Bound states of a network with eight attractive vertices and one lead

The wires are AB, AJ, BC, BD, CE, DF, FG, FH, GL, HI, HJ, IK, IL of length 1. A half-infinite lead starts at D. A continuous ψ has the energy ∫ψ′² + Σαψ(vertex)², with α = −3 at A, G, H, J and K; α = −2 at E, F and L; α = 0 at D and I; α = 2 at B and C. Count the levels λ = −κ² below the continuum, and bound them.

Bounds on λ and κ are rounded outwards (lower ones down, upper ones up), and for the supersolution κ coth κℓ is rounded down and κ/sinh κℓ up. Percentages and factors come from the printed bounds, and are rounded up.

For given vertex values, named after the vertices, the least energy is approached with ψ linear on the wires and nearly constant on the leads:

−A² + 5B² + 4C² + 2D² − E² + F² − G² + 3I² − J² − 2K² − 2AB − 2AJ − 2BC − 2BD − 2CE − 2DF − 2FG − 2FH − 2GL − 2HI − 2HJ − 2IK − 2IL
= −(E + C)² + 5(C − B/5)² − 2(K + I/2)² − (A + B + J)² + (29/5)(B − 5D/29 + 5J/29)² + (53/29)(D − 29F/53 + 5J/53)² − (G + F + L)² + (7/2)(I − 2H/7 − 2L/7)² − (10/53)(J − F/2 + 53H/10)² + (3/2)(F − H + 2L/3)² + (123/35)(H + 25L/123)² − (4/41)L².

With six negative squares, there are exactly six negative levels.

Cutting every wire at its midpoint lowers all levels, and forcing ψ = 0 at a vertex's neighbours raises the lowest. Either way, each attractive vertex is left at the centre of a star, whose κ solves one equation.

vertex | cut star | pinned star
A, G, J | κ[2 tanh(κ/2)] = 3, κ ≤ 1.981 | κ[2 coth(κ)] = 3, κ ≥ 1.28
E | κ[tanh(κ/2)] = 2, κ ≤ 2.4 | κ[coth(κ)] = 2, κ ≥ 1.91
F | κ[3 tanh(κ/2)] = 2, κ ≤ 1.223 | unbound: Σ1/ℓ = 3 ≥ 2
H | κ[3 tanh(κ/2)] = 3, κ ≤ 1.544 | unbound: Σ1/ℓ = 3 ≥ 3
K | κ[tanh(κ/2)] = 3, κ ≤ 3.244 | κ[coth(κ)] = 3, κ ≥ 2.98
L | κ[2 tanh(κ/2)] = 2, κ ≤ 1.544 | unbound: Σ1/ℓ = 2 ≥ 2

So −10.6 ≤ λ₁ ≤ −8.88.

For given vertex values, the least energy plus κ²∫ψ² is a quadratic form. Its matrix Q has the diagonal α + κ×(leads) + Σκ coth κℓ and the off-diagonals −κ/sinh κℓ. At κ = 3, (κ coth κℓ, κ/sinh κℓ) is (3.014, 0.300) for ℓ = 1. Rounded down and applied to (1, 1, 1, 1, 1, 1, 1, 1, 1, 1, 22, 1), Q gives

A: 3.028×1 − 0.300×(1 + 1) = 2.428
B: 11.042×1 − 0.300×(1 + 1 + 1) = 10.142
C: 8.028×1 − 0.300×(1 + 1) = 7.428
D: 9.028×1 − 0.300×(1 + 1) = 8.428
E: 1.014×1 − 0.300×1 = 0.714
F: 7.042×1 − 0.300×(1 + 1 + 1) = 6.142
G: 3.028×1 − 0.300×(1 + 1) = 2.428
H: 6.042×1 − 0.300×(1 + 1 + 1) = 5.142
I: 9.042×1 − 0.300×(1 + 22 + 1) = 1.842
J: 3.028×1 − 0.300×(1 + 1) = 2.428
K: 0.014×22 − 0.300×1 = 0.008
L: 4.028×1 − 0.300×(1 + 1) = 3.428

Such a positive vector with no negative row (a supersolution) makes Q positive semidefinite, so λ₁ ≥ −9. In general Q has one negative pivot for each level below −κ². Take the pivots from A to L.

At κ = 2.996 they are 3.02, 11.0, 8.01, 9.01, 1.00, 7.02, 3.01, 6.02, 9.02, 2.98, 0.0010, 3.88, and at 2.995 the negative one is L's −1.1, so −8.9761 ≤ λ₁ ≤ −8.9700.
At κ = 1.974 they are 1.10, 7.87, 6.06, 6.04, 0.00010, 4.10, 1.03, 3.07, 6.05, 0.671, −1.00, 1.75, and at 1.973 the negative ones are E's −0.00085 and K's −1.0, so −3.8967 ≤ λ₂ ≤ −3.8927.
At κ = 1.761 they are 0.736, 7.08, 5.68, 5.44, −0.200, 3.53, 0.626, 2.48, 5.45, 0.0057, −1.26, 0.674, and at 1.76 the negative ones are E's −0.20, K's −1.4 and L's −0.13, so −3.1012 ≤ λ₃ ≤ −3.0976.
At κ = 1.605 they are 0.480, 6.28, 5.41, 5.01, −0.344, 3.13, 0.336, 2.01, 5.00, −0.843, −1.35, 0.0050, and at 1.604 the negative ones are E's −0.34, J's −0.85, K's −1.4 and L's −0.0063, so −2.5761 ≤ λ₄ ≤ −2.5728.
At κ = 1.027 they are −0.342, 8.07, 4.57, 3.60, −0.827, 1.79, −0.740, 0.803, 3.10, 0.072, −2.69, 0.113, and at 1.026 the negative ones are A's −0.34, E's −0.83, G's −0.74, K's −2.8 and L's −0.022, so −1.0548 ≤ λ₅ ≤ −1.0526.
At κ = 0.166 they are −0.982, 6.04, 3.85, 2.01, −1.25, 0.536, −2.83, −0.614, 4.64, 0.774, −2.34, 0.00029, and at 0.165 the negative ones are A's −0.98, E's −1.2, G's −2.8, H's −0.61, K's −2.3 and L's −0.00055, so −0.02756 ≤ λ₆ ≤ −0.02722.

Against those upper bounds, κ² of the deepest cut stars overstates the binding energies by at most 18%, 48%, 27%, 53%, a factor of 3.8 and a factor of 88, and the supersolution, with κ set just above the numerical ground state's, overstates the first by at most 0.34%.

With R the inverse of the zero-energy form's matrix, changing one α by −1/Rᵥᵥ makes that form singular, and a level passes through zero.

vertex | α | Rᵥᵥ | the count becomes
A | −3 | −2 | 5 for α ≥ −5/2
B | 2 | −5/36 | 5 for α ≥ 46/5
C | 2 | 7/36 | 7 for α < −22/7 ≈ −3.14
D | 0 | −2 | 5 for α ≥ 1/2
E | −2 | −29/36 | 5 for α ≥ −22/29 ≈ −0.759
F | −2 | −245/36 | 5 for α ≥ −454/245 ≈ −1.85
G | −3 | −2/9 | 5 for α ≥ 3/2
H | −3 | −5/36 | 5 for α ≥ 21/5
I | 0 | −2/9 | 5 for α ≥ 9/2
J | −3 | −101/36 | 5 for α ≥ −267/101 ≈ −2.64
K | −3 | −5/9 | 5 for α ≥ −6/5
L | −2 | −41/4 | 5 for α ≥ −78/41 ≈ −1.90